Bound states of a waveguide link with two leads

· ↑ · · ·
A B · C ·
· D E F G
H I · J ·
↓ · · · ·

The lettered columns are 2, 1, 1, 2 and 1 wide, and the rows, from the top, 2, 2 and 2 high. Each arrow continues its row or column to infinity. With hard walls, bound the eigenvalues λₙ of −∇² below the continuum.

Bounds are rounded outwards (lower ones down, upper ones up). Gaps and binding energies come from the printed numbers.

The leads are 1 and 2 wide, so the continuum's edge is π²/4 = 2.467401. Hersch's method gives each shared border its own number p, and adds p∫ψ² over that border to the energy on one side and −p∫ψ² on the other, which changes nothing in total. Each piece then separates into intervals with these Robin coefficients at their ends (∞ at walls), and λ₁ is at least the lowest piece's level. The table gives each interval's two coefficients and its ground state, with rounded constants and coordinates measured within the piece, and adds up the exact levels, each rounded down.

piece | x ends: ground state | y ends: ground state | level ≥
A | (∞, −1): sinh(0.958x) | (∞, ∞): sin(πy/2) | −0.917 + 2.467 = 1.550
B | (1, ∞): sin(2.03(1−x)) | (−1.6, 2.89): sinh(1.60(2−y) + 0.62) | 4.115 − 2.556 = 1.559
C | (∞, ∞): sin(πx/2) | (−1, ∞): sinh(0.958(2−y)) | 2.467 − 0.917 = 1.550
D | (∞, −0.7): sin(0.921x) | (1.2, 1.6): sin(0.962(2−y) + 0.54) | 0.847 + 0.925 = 1.772
E | (0.7, −0.9): cosh(0.941x + 0.96) | (∞, ∞): sin(πy/2) | −0.886 + 2.467 = 1.581
F | (0.9, 1.3): cos(0.884x − 0.79) | (1, 1): cos(0.860y − 0.86) | 0.781 + 0.740 = 1.521
G | (−1.3, ∞): sinh(0.978(1−x)) | (∞, ∞): sin(πy/2) | −0.956 + 2.467 = 1.511
H | (∞, −0.3): sin(0.526x) | (0.96, ∞): sin(1.14(2−y)) | 0.277 + 1.290 = 1.567
I | (0.3, ∞): sin(1.74(1−x)) | (∞, −1.2): sinh(1.18y) | 3.032 − 1.390 = 1.642
J | (∞, ∞): sin(πx/2) | (∞, −1): sinh(0.958y) | 2.467 − 0.917 = 1.550

The lead at H, with p = −0.96, has π²/4 − 0.96² ≥ 1.545 and the lead at B, with p = −2.89, has π² − 2.89² ≥ 1.517. So λ₁ ≥ 1.511.

Cutting off a lead 1.5 widths down with a Robin wall of coefficient κ leaves a tail that costs at least its threshold minus κ². So λₙ is at least the smaller of that and the cut region's n-th level, which finite elements bound by Lehmann–Goerisch. The same functions, with tails that decay at the rate κ, give upper bounds. Binding is the edge minus the upper bound.

n | widest lead's κ | lower | upper | binding/edge | gap/binding
1 | 0.8773 | 1.69750 | 1.69754 | 31.2% | 0.0052%
2 | 0.2501 | 2.40474 | 2.40479 | 2.54% | 0.080%

Neumann cuts at the arrows' tails (Robin ones in narrower leads) leave level 3 at or above 3.361, so exactly two levels lie below the edge. The maps give the trial probabilities in percent (uncertified), with the sign of ψ, or ± where both signs matter.

n = 1, with under 1% in the leads:
<1 <1  ·  8  ·
 ·  1  8 71  4
<1 <1  ·  8  ·

n = 2, with 53% in the leads:
 <1  <1   ·  <1   ·
  ·  <1  <1  <1  <1
+42  +5   ·  <1   ·